Density-matrix bounds for quintet CoP as its bond stretches, (10e, 8o)

The bond length is set to r = 1.7, 2.03, 2.4, 2.9, 3.5, 4.1 and 5.1 Å. At each point H is the Coulomb Hamiltonian of 10 electrons in the 8 natural orbitals of a ⁵A₂ CASSCF/cc-pVDZ solution, with 16 inner orbitals (10 a₁, 3 b₁, 3 b₂) kept full. This finite model is defined by its integrals in double precision, and its lower bounds say nothing about the continuum.

Orbitals at 2.03 Å (C2v labels; main atomic weights):
1 (a₁): σ on P; P 3s 69%, P 3p 9%
2 (a₁): σ; P 3p 52%, Co 3d 43%
3 (b₁), 4 (b₂): π; Co 3d 57%, P 3p 42%
5 (a₁): σ on Co; Co 4s 75%, P 3p 7%, non-valence 15%
6 (a₂): Co 3dδ
7 (b₁), 8 (b₂): π*; P 3p 56%, Co 3d 42%

E(r) is H's lowest quintet eigenvalue, in millihartree (mEh) from −1721.913 hartree. The correlation energy will mean its depth below Φ, the high-spin determinant of these orbitals with most weight in that state. How do the lower bounds hold up along this path, and what do they prove about its shape?

Energy bounds are rounded outwards (lower ones down, upper ones up). The gaps and percentages that follow come from the printed numbers, and are rounded up where marked ≤.

⟨H⟩ is linear in the one- and two-electron density matrices (the moments), so its minimum under conditions that every state obeys is a lower bound, here certified in interval arithmetic. The minimizing moments are called the optimum. With annihilators a, occupations n = a†a and their total N, ⟨B†B⟩ ≥ 0 for any linear combination B of monomials aa (D), a†a† (Q) or a†a (G). For aaa (T1) or a†aa (T2), the three-electron terms cancel in ⟨B†B + BB†⟩ ≥ 0. With S_z = S = 2, the sum rules are ⟨X(N↑ − 7)⟩ = ⟨X(N↓ − 3)⟩ = ⟨XS₊⟩ = 0 for X = 1 or a†a.

Full CI gives the trial state Ψ (⁵A₂), which is numerically exact, so the gaps below are the lower bounds' own slack.
r | natural occupations | weight of Φ | correlation energy | E ≤
1.7 Å | 2.00 2.00 1.33 1.33 1.00 1.00 0.67 0.67 | 0.40 | 116 | −1.821
2.03 Å | 2.00 2.00 1.20 1.20 1.00 1.00 0.80 0.80 | 0.32 | 172 | −171.228
2.4 Å | 2.00 2.00 1.11 1.11 1.00 1.00 0.89 0.89 | 0.27 | 226 | −212.764
2.9 Å | 2.00 1.99 1.05 1.05 1.01 1.00 0.95 0.95 | 0.23 | 279 | −199.580
3.5 Å | 2.00 2.00 1.01 1.01 1.00 1.00 0.99 0.99 | 0.17 | 329 | −207.346
4.1 Å | 2.00 2.00 1.00 1.00 1.00 1.00 1.00 1.00 | 0.17 | 347 | −210.473
5.1 Å | 2.00 2.00 1.00 1.00 1.00 1.00 1.00 1.00 | 0.17 | 362 | −211.669
At every point, Φ is a poor reference. It may lie well above the Hartree–Fock determinant, which would make the relative gaps there look smaller.

Lower bounds, with each gap as a share of the correlation energy:
r | DQ | DQG | DQG+T1 | DQG+T1+T2
1.7 Å | −531 (456%) | −2.920 (0.95%) | −2.379 (0.48%) | −1.844 (0.020%)
2.03 Å | −777 (352%) | −171.730 (0.29%) | −171.508 (0.16%) | −171.236 (0.0047%)
2.4 Å | −897 (303%) | −213.084 (0.14%) | −212.900 (0.060%) | −212.768 (0.0018%)
2.9 Å | −1023 (295%) | −200.222 (0.23%) | −199.700 (0.043%) | −199.583 (0.0011%)
3.5 Å | −1202 (302%) | −207.356 (0.0030%) | −207.354 (0.0024%) | −207.347 (≤ 0.00031%)
4.1 Å | −1265 (304%) | −210.476 (0.00086%) | −210.476 (0.00086%) | −210.474 (≤ 0.00029%)
5.1 Å | −1346 (313%) | −211.670 (≤ 0.00028%) | −211.670 (≤ 0.00028%) | −211.670 (≤ 0.00028%)
mean seconds | 0.4 | 0.7 | 1.5 | 10

Next is the DQG optimum, uncertified. An eigenvalue is the least value of a condition's mean square over B with coefficients of norm 1 (– if above −10⁻⁵). Points where its gap is at most 0.002 mEh are left out.
r | DQG gap | largest difference from Ψ's occupations | T1 eigenvalue | T2 eigenvalue | gap closed by T1
1.7 Å | 1.099 | 0.0027 | −0.0017 | −0.0025 | 49%
2.03 Å | 0.502 | 0.0030 | −0.00063 | −0.00094 | 44%
2.4 Å | 0.320 | 0.0039 | −0.00097 | −0.0011 | 58%
2.9 Å | 0.642 | 0.026 | −0.0051 | −0.0054 | 81%
3.5 Å | 0.010 | 0.0003 | −0.00001 | −0.00002 | 20%
4.1 Å | 0.003 | 0.0001 | – | – | 0%

At 1.7 Å, where the DQG gap is largest in mEh, Ψ has the leading weights |22211110⟩ 0.400, |22121101⟩ 0.400, |22011112⟩ 0.071 (digits are occupations of that point's natural orbitals, in order). The DQG optimum violates T2, for example on orbitals 3 [π] and 7, 8 [π*]. Take B₁ = a†₇↓a₈↓a₈↑ and B₂ = a†₇↓a₈↓a₃↑ (braces are anticommutators).
rounded mean of | Ψ | DQG
{B₁†, B₁} = (1−n₇↓)n₈↑n₈↓ + n₇↓(1−n₈↑)(1−n₈↓) = n₇↓ − n₇↓n₈↑ − n₇↓n₈↓ + n₈↑n₈↓ | 0.0718 | 0.0692
{B₂†, B₂} = n₃↑(1−n₇↓)n₈↓ + (1−n₃↑)n₇↓(1−n₈↓) | 0.0045 | 0.0029
{B₁†, B₂} = [(1−n₇↓)n₈↓ − n₇↓(1−n₈↓)]a†₈↑a₃↑ = −(n₇↓ − n₈↓)a†₈↑a₃↑ | 0.0156 | 0.0152
In the last column the cross term's size exceeds the Cauchy–Schwarz limit √(0.0692×0.0029) = 0.0142. For B = B₁ − 4B₂, ⟨B†B + BB†⟩ = 0.0692 + 16×0.0029 − 8×0.0152 = −0.0060, against 0.0190 in Ψ. Alone, this 2×2 block gives E ≥ −2.914, closing 0.5% of the gap.

That optimum also violates T1, for example on orbitals 1 [σ], 2 [σ*], 4 [π] and 7 [π*]. Take B₁ = a₇↑a₂↓a₁↓ and B₂ = a₇↓a₇↑a₄↓.
rounded mean of | Ψ | DQG
{B₁†, B₁} = n₁↓n₂↓n₇↑ + (1−n₁↓)(1−n₂↓)(1−n₇↑) = 1 − n₁↓ − n₂↓ − n₇↑ + n₁↓n₂↓ + n₁↓n₇↑ + n₂↓n₇↑ | 0.59310 | 0.59198
{B₂†, B₂} = n₄↓n₇↑n₇↓ + (1−n₄↓)(1−n₇↑)(1−n₇↓) | 0.00080 | 0.00078
{B₁†, B₂} = −[n₇↑ + (1−n₇↑)]a†₁↓a†₂↓a₇↓a₄↓ = −a†₁↓a†₂↓a₇↓a₄↓ | −0.00965 | −0.02536
In the last column the cross term's size exceeds the Cauchy–Schwarz limit √(0.59198×0.00078) = 0.02149. For B = B₁ + 18B₂, ⟨B†B + BB†⟩ = 0.59198 + 324×0.00078 − 36×0.02536 = −0.06826, against 0.50490 in Ψ. Alone, this 2×2 block gives E ≥ −2.916, closing 0.4% of the gap.

At 2.03 Å, Ψ has the leading weights |22121110⟩ 0.323, |22211101⟩ 0.323, |22011121⟩ 0.119. The DQG optimum violates T1, for example on orbitals 1 [σ on P], 3 [π] and 8 [π*]. For B = a₈↓a₃↓a₁↓, {B†, B} = n₁↓n₃↓n₈↓ + (1−n₁↓)(1−n₃↓)(1−n₈↓) = 1 − n₁↓ − n₃↓ − n₈↓ + n₁↓n₃↓ + n₁↓n₈↓ + n₃↓n₈↓ has the rounded mean 0.0000 in Ψ, but −0.0002 in that optimum. Alone, this inequality gives E ≥ −171.725, closing 1.0% of the gap.

That optimum also violates T2, for example on orbitals 4 [π] and 7, 8 [π*]. Take B₁ = a†₇↓a₈↓a₈↑ and B₂ = a†₇↓a₈↓a₄↑.
rounded mean of | Ψ | DQG
{B₁†, B₁} = (1−n₇↓)n₈↑n₈↓ + n₇↓(1−n₈↑)(1−n₈↓) = n₇↓ − n₇↓n₈↑ − n₇↓n₈↓ + n₈↑n₈↓ | 0.11894 | 0.11706
{B₂†, B₂} = n₄↑(1−n₇↓)n₈↓ + (1−n₄↑)n₇↓(1−n₈↓) | 0.00823 | 0.00730
{B₁†, B₂} = [(1−n₇↓)n₈↓ − n₇↓(1−n₈↓)]a†₈↑a₄↑ = −(n₇↓ − n₈↓)a†₈↑a₄↑ | 0.03048 | 0.02961
In the last column the cross term's size exceeds the Cauchy–Schwarz limit √(0.11706×0.00730) = 0.02923. For B = B₁ − 4B₂, ⟨B†B + BB†⟩ = 0.11706 + 16×0.00730 − 8×0.02961 = −0.00302, against 0.00678 in Ψ. Alone, this 2×2 block gains next to nothing.

One point's lower bound and another's upper bound enclose E(5.1 Å) − E(2.4 Å), which the trial energies put at 1.095.
conditions | at least | at most | width over that
DQG | −211.670 − (−212.764) = 1.094 | −211.669 − (−213.084) = 1.415 | 29%
DQG+T1 | −211.670 − (−212.764) = 1.094 | −211.669 − (−212.900) = 1.231 | 13%
DQG+T1+T2 | −211.670 − (−212.764) = 1.094 | −211.669 − (−212.768) = 1.099 | 0.46%
DQG proves that 2.4 Å is the lowest of these points in this orbital space, whereas DQ cannot rule out 1.7 Å, 2.03 Å, 2.9 Å, 3.5 Å, 4.1 Å or 5.1 Å. That order need not hold for the real molecule.